Six-state clock model on the body-centred tetragonal lattice, with J₁, J₂ and J₃

The infinite body-centred tetragonal lattice consists of the integer points (x, y, z) with all three coordinates even or all odd, with metric R² = x² + y² + 3z². Each site has an angle φ that is a multiple of 60°, and H = Σ 2J cos(φᵢ − φⱼ), counting each pair once, with couplings labelled by symmetry class.

class | R² | example | pairs per site
1 | 4 | (0,0,0) to (2,0,0) | 2
2 | 5 | (0,0,0) to (1,1,1) | 4
3 | 8 | (0,0,0) to (2,2,0) | 2

Bound the ground-state energy per site, E₀, for (J₁, J₂, J₃) = (2, −1, 1), (2, 1, 1) and (5, 3, −1).

With spatial averages C = ⟨2cos(φᵢ − φⱼ)⟩, the energy per site is E = 2J₁C₁ + 4J₂C₂ + 2J₃C₃. An inequality that holds in every state of a small cluster can be averaged over all the cluster's symmetry images. That makes it a linear constraint on these moments in any configuration, periodic or not. Below, a, b, c, … are the values on a cluster's sites, in order, and brackets give the classes of their pairs. Each step adds a constraint that the last optimum violates, and minimizes E again. The steps were picked from a wider search, with the final certificate known.

For (2, −1, 1), E = 4C₁ − 4C₂ + 2C₃. Term by term, E ≥ −20 at the moments (C₁, C₂, C₃) = (−2, 2, −2).
On the triangle a (0,0,0), b (2,0,0), c (1,1,1) [ab in class 1; ac, bc in 2], with [ab] for 2cos(a − b), 2[ab] − 3[ac] − 3[bc] ≥ −8 in all 6³ states, so L₁ = 4 + C₁ − 3C₂ ≥ 0. It was −4 at the last optimum; now linear programming gives E ≥ −44/3 at (−2, 2/3, −2).
On the right triangle a (0,0,0), b (2,0,0), c (0,2,0) [ab, ac in 1; bc in 3], 3[ab] + 3[ac] + 2[bc] ≥ −8 in all 6³ states, so L₂ = 4 + 3C₁ + C₃ ≥ 0. It was −4; now E ≥ −100/9 at (−2/3, 10/9, −2).
On (0,0,0), (2,2,0), (1,1,1) [ac, bc in 2; ab in 3], 2[ab] − [ac] − [bc] ≥ −4 in all 6³ states, so L₃ = 2 − C₂ + C₃ ≥ 0. It was −10/9; now E ≥ −10 at (−1, 1, −1).
On a (0,0,0), b (2,0,0), c (0,2,0), d (2,2,0), e (1,1,1), add these lines, whose means follow the arrows:
  2([ab] + [ac] + [bd] + [cd]) → 8C₁
  −3([ae] + [be] + [ce] + [de]) → −12C₂
  2([ad] + [bc]) → 4C₃
Over 6⁵ states the least sum is −12, so L₄ = 3 + 2C₁ − 3C₂ + C₃ ≥ 0. It was −3; now E ≥ −56/9 at (−2/3, −1/9, −2).
On the sites of L₄, add:
  2([ab] + [ac] + [bd] + [cd]) → 8C₁
  −([ae] + [be] + [ce] + [de]) → −4C₂
  2([ad] + [bc]) → 4C₃
Over 6⁵ states the least sum is −8, so L₅ = 2 + 2C₁ − C₂ + C₃ ≥ 0. It was −11/9; now E ≥ −5 at (−7/4, 1/2, 2).
The certificate is E + 5 = L₄ + L₅, in which no term is negative. From above, a search of periodic cells suggests φ = 240° where x − y ≡ 0 mod 3; φ = 120° for 1; otherwise φ = 0° (3-site cell). Per cell 2cos(φᵢ − φⱼ) sums to −6 over 6, 6 over 12 and 3 over 6 pairs, and the moments are (−1, 1/2, 1/2), so E₀ = −5.
Relative to the ordering energy (a uniformly random configuration’s energy minus this one’s), 5, the gap went 300%, 193%, 122%, 100%, 24%, 0, and dropping one constraint reopens it to 33% (L₄) or 24% (L₅). The simpler choice of φ = 180° where x − y ≡ 0 mod 4; otherwise φ = 0° (2-site cell) has moments (−2, 0, 2), so the certificate's nonzero term is L₄ = 1, and it lies 1 above the lower bound.

For (2, 1, 1), E = 4C₁ + 4C₂ + 2C₃. With L₁ to L₅, E ≥ −44/3 at (−2/3, −2, −2).
On the sites of L₁, 2[ab] + [ac] + [bc] ≥ −4 in all 6³ states, so L₆ = 2 + C₁ + C₂ ≥ 0. It was −2/3; now E ≥ −12 at (−2/3, −4/3, −2).
On the sites of L₃, 2[ab] + [ac] + [bc] ≥ −4 in all 6³ states, so L₇ = 2 + C₂ + C₃ ≥ 0. It was −4/3; now E ≥ −10 at (−1, −1, −1).
On the sites of L₄, add:
  2([ab] + [ac] + [bd] + [cd]) → 8C₁
  3([ae] + [be] + [ce] + [de]) → 12C₂
  2([ad] + [bc]) → 4C₃
Over 6⁵ states the least sum is −12, so L₈ = 3 + 2C₁ + 3C₂ + C₃ ≥ 0. It was −3; now E ≥ −11/2 at (−7/4, −1/4, 5/4).
On the sites of L₄, add:
  2([ab] + [ac] + [bd] + [cd]) → 8C₁
  [ae] + [be] + [ce] + [de] → 4C₂
  2([ad] + [bc]) → 4C₃
Over 6⁵ states the least sum is −8, so L₉ = 2 + 2C₁ + C₂ + C₃ ≥ 0. It was −1/2; now E ≥ −5 at (−3/2, −1/2, 3/2).
The certificate is E + 5 = L₈ + L₉. Take φ = 300° where 7x − y ≡ 0, 10 mod 24; φ = 240° for 14, 20; φ = 180° for 16, 18; φ = 120° for 12, 22; φ = 60° for 2, 8; otherwise φ = 0° (12-site cell). Per cell 2cos(φᵢ − φⱼ) sums to 0 over 24, −24 over 48 and −36 over 24 pairs, and the moments are (0, −1/2, −3/2), so E₀ = −5.
Relative to the ordering energy, 5, the gap went 193%, 140%, 100%, 10%, 0, and dropping one constraint reopens it to 60% (L₈) or 10% (L₉). The simpler choice of φ = 180° where x − y ≡ 0 mod 4; otherwise φ = 0° (2-site cell) has moments (−2, 0, 2), so the certificate's nonzero term is L₈ = 1, and it lies 1 above the lower bound.

For (5, 3, −1), E = 10C₁ + 12C₂ − 2C₃. With L₁ to L₉, E ≥ −26 at (−1, −1, 2).
On the tetrahedron a (0,0,0), b (2,0,0), c (1,−1,1), d (1,1,1) [ab, cd in 1; ac, ad, bc, bd in 2], [ab] + [ac] + [ad] + [bc] + [bd] + [cd] ≥ −4 in all 6⁴ states, so L₁₀ = 2 + C₁ + 2C₂ ≥ 0. It was −1; now E ≥ −24 at (−2, 0, 2).
The certificate is E + 24 = 6L₁₀ + 4(2 + C₁) + 2(2 − C₃). Take φ = 180° where x − y ≡ 0 mod 4; otherwise φ = 0° (2-site cell). Per cell 2cos(φᵢ − φⱼ) sums to −8 over 4, 0 over 8 and 8 over 4 pairs, which matches the optimum, so E₀ = −24.
Relative to the ordering energy, 24, the gap went 8.3%, 0, and dropping one constraint reopens it to 8.3% (L₁₀). For general couplings the multipliers are 2J₂ on L₁₀, 2J₁ − 2J₂ on (2 + C₁) and −2J₃ on (2 − C₃). Varying J₃ alone, the proof holds for J₃ ≤ 0.

The searches whose results were kept took 10 s.